Cutting a C₁₉H₁₅ radical with three hexagons into fragments: lower bounds in the extended Hubbard model

The molecule is C₁₉H₁₅, with the SMILES [CH2]c1c(C=Cc2ccccc2)ccc2ccccc12. Its 19 carbons, numbered in that order, have one π orbital each, and the 21 bonds are 1–2–…–11, 12–13–…–19, 2–19, 3–12, 6–11 and 14–19. The Hamiltonian is H = −t Σ hᵢⱼ + U Σ nᵢ↑nᵢ↓ + V Σ (nᵢ − 1)(nⱼ − 1), where hᵢⱼ = Σσ (c†ᵢσ cⱼσ + h.c.) hops along a bond. Here t = 1, U = 8 and V = 1.5 on the bonds, so energies are in units of t.

We bound E₀, the lowest energy of this finite lattice model with 19 π electrons, using interacting pieces of at most six atoms.

Bounds are rounded outwards (lower ones down, upper ones up, after a tiny safety margin that can shift even round values). Gaps and percentages come from the printed numbers.

From above, the best determinant found gives −6.228 and a matrix-product state of bond dimension 200 gives E₀ ≤ −7.955, with a hopping energy of −14.7. For a lower bound, put xᵢ = nᵢ − 1 and qᵢ = xᵢ²/2. Since Σxᵢ = 0, the on-site terms equal 8Σqᵢ. If H is cut into pieces, E₀ is at least the sum of their lowest eigenvalues, each taken over all electron numbers N and spins S (Anderson's bound).

Start with the bonds. Each term is shared equally among those of the 21 pieces that contain it. Like pieces share a row.

piece | how many | N, S | energy ≥
−h₁₂ + 8q₁ + (8/3)q₂ + (3/2)x₁x₂ | 1 | 2, 0 | −0.8535
−h₂₃ + (8/3)(q₂ + q₃) + (3/2)x₂x₃ | 3 | 2, 0 | −1.5001
−h₃₄ + (8/3)q₃ + 4q₄ + (3/2)x₃x₄ | 8 | 2, 0 | −1.2834
−h₄₅ + 4(q₄ + q₅) + (3/2)x₄x₅ | 9 | 2, 0 | −1.1085

So E₀ ≥ −0.8535 − 3×1.5001 − 8×1.2834 − 9×1.1085 = −25.5975. The pieces' ground states disagree: ⟨q₂⟩ is 0.077 in {1, 2} but 0.180 in {2, 19} (the symmetry-averaged trial state has 0.065). Moving a little of a term to the piece where it contributes the higher energy raises the sum.

The next table tunes the shares, then adds a free-electron piece that spans the whole graph (its minimum is −Σ|one-electron levels|), and then lets overlapping pieces trade terms Sᵢ·Sⱼ, xᵢxⱼ and longer hops that cancel in the sum. A piece that lies inside a larger one is dropped. A linking piece is a bond that those rings miss, with its neighbours if that makes at most six.

pieces | how many | atoms in each | equal | tuned | free piece | trades | gap/hopping energy | seconds
bonds | 21 | 2 | −25.60 | −25.28 | −20.17 | −20.17 | 83% | 4.5
stars (an atom and its neighbours) | 18 | 3–4 | −13.38 | −10.10 | −10.10 | −10.02 | 14% | 7.9
connected triples | 28 | 3 | −14.91 | −11.88 | −11.88 | −11.85 | 26% | 11
hexagons with linking pieces | 7 | 4–6 | −10.96 | −9.37 | −9.37 | −9.28 | 9.0% | 34
connected sets of four | 42 | 4 | −14.18 | −9.57 | −9.57 | −9.35 | 9.5% | 76
bonds with all their neighbours | 20 | 4–6 | −12.64 | −9.24 | −9.24 | −9.01 | 7.2% | 59

For the bonds with all their neighbours, the three steps remove 73%, 0% and 5% of the equal shares' gap.

Here is a whole certificate on the hexagons with linking pieces, with the shares from the column “tuned” rounded. One piece is left with no terms. A piece's slack is its mean in the trial state less its bound.

piece | copies | N, S | energy ≥ | slack
−h₁₂ − 0.6h₂₃ − 0.9h₂,₁₉ + 8(q₁ + q₂) − 0.1q₃ + 1.8q₁₉ + 1.5x₁x₂ + 0.6x₂x₃ + x₂x₁₉ | 1 | 4, 1 | −1.162 | 0.255
−0.4(h₂₃ + h₄₅) − h₃₄ − 0.6h₃,₁₂ + 8.2q₃ + 7.5q₄ + 0.6q₅ + 1.2q₁₂ + 0.9x₂x₃ + 1.5x₃x₄ + 0.7x₃x₁₂ + 1.2x₄x₅ | 1 | 5, 1/2 | −0.958 | 0.189
−0.1h₂,₁₉ − 0.4(h₃,₁₂ + h₁₄,₁₉) − (h₁₂,₁₃ + h₁₃,₁₄) − 0.1q₃ + 6.8q₁₂ + 8q₁₃ + 3.9q₁₄ + 1.7q₁₉ + 0.5x₂x₁₉ + 0.8x₃x₁₂ + 1.5(x₁₂x₁₃ + x₁₃x₁₄) + 0.6x₁₄x₁₉ | 1 | 6, 0 | −1.449 | 0.352
−0.6h₄₅ − h₅₆ − 0.4(h₆₇ + h₆,₁₁) + 0.5(q₄ + q₇ + q₁₁) + 7.4q₅ + 8.6q₆ + 0.3x₄x₅ + 1.5x₅x₆ + 1.8(x₆x₇ + x₆x₁₁) | 1 | 5, 1/2 | −1.014 | 0.179
−0.6(h₆₇ + h₆,₁₁) − (h₇₈ + h₈₉ + h₉,₁₀ + h₁₀,₁₁) − 0.6q₆ + 7.5(q₇ + q₁₁) + 8(q₈ + q₉ + q₁₀) − 0.3(x₆x₇ + x₆x₁₁) + 1.5(x₇x₈ + x₈x₉ + x₉x₁₀ + x₁₀x₁₁) | 1 | 6, 0 | −2.190 | 0.059
−(h₁₄,₁₅ + h₁₅,₁₆ + h₁₆,₁₇ + h₁₇,₁₈ + h₁₈,₁₉) − 0.6h₁₄,₁₉ + 4.1q₁₄ + 8(q₁₅ + q₁₆ + q₁₇ + q₁₈) + 4.5q₁₉ + 1.5(x₁₄x₁₅ + x₁₅x₁₆ + x₁₆x₁₇ + x₁₇x₁₈ + x₁₈x₁₉) + 0.9x₁₄x₁₉ | 1 | 6, 0 | −2.615 | 0.399

So E₀ ≥ −1.162 − 0.958 − 1.449 − 1.014 − 2.190 − 2.615 = −9.388. The slacks add up to 1.433, which is this certificate's gap, and 28% of that lies in the piece on {14, 15, 16, 17, 18, 19}. The best entry in the table of all the cuts gives −9.01 ≤ E₀ ≤ −7.955.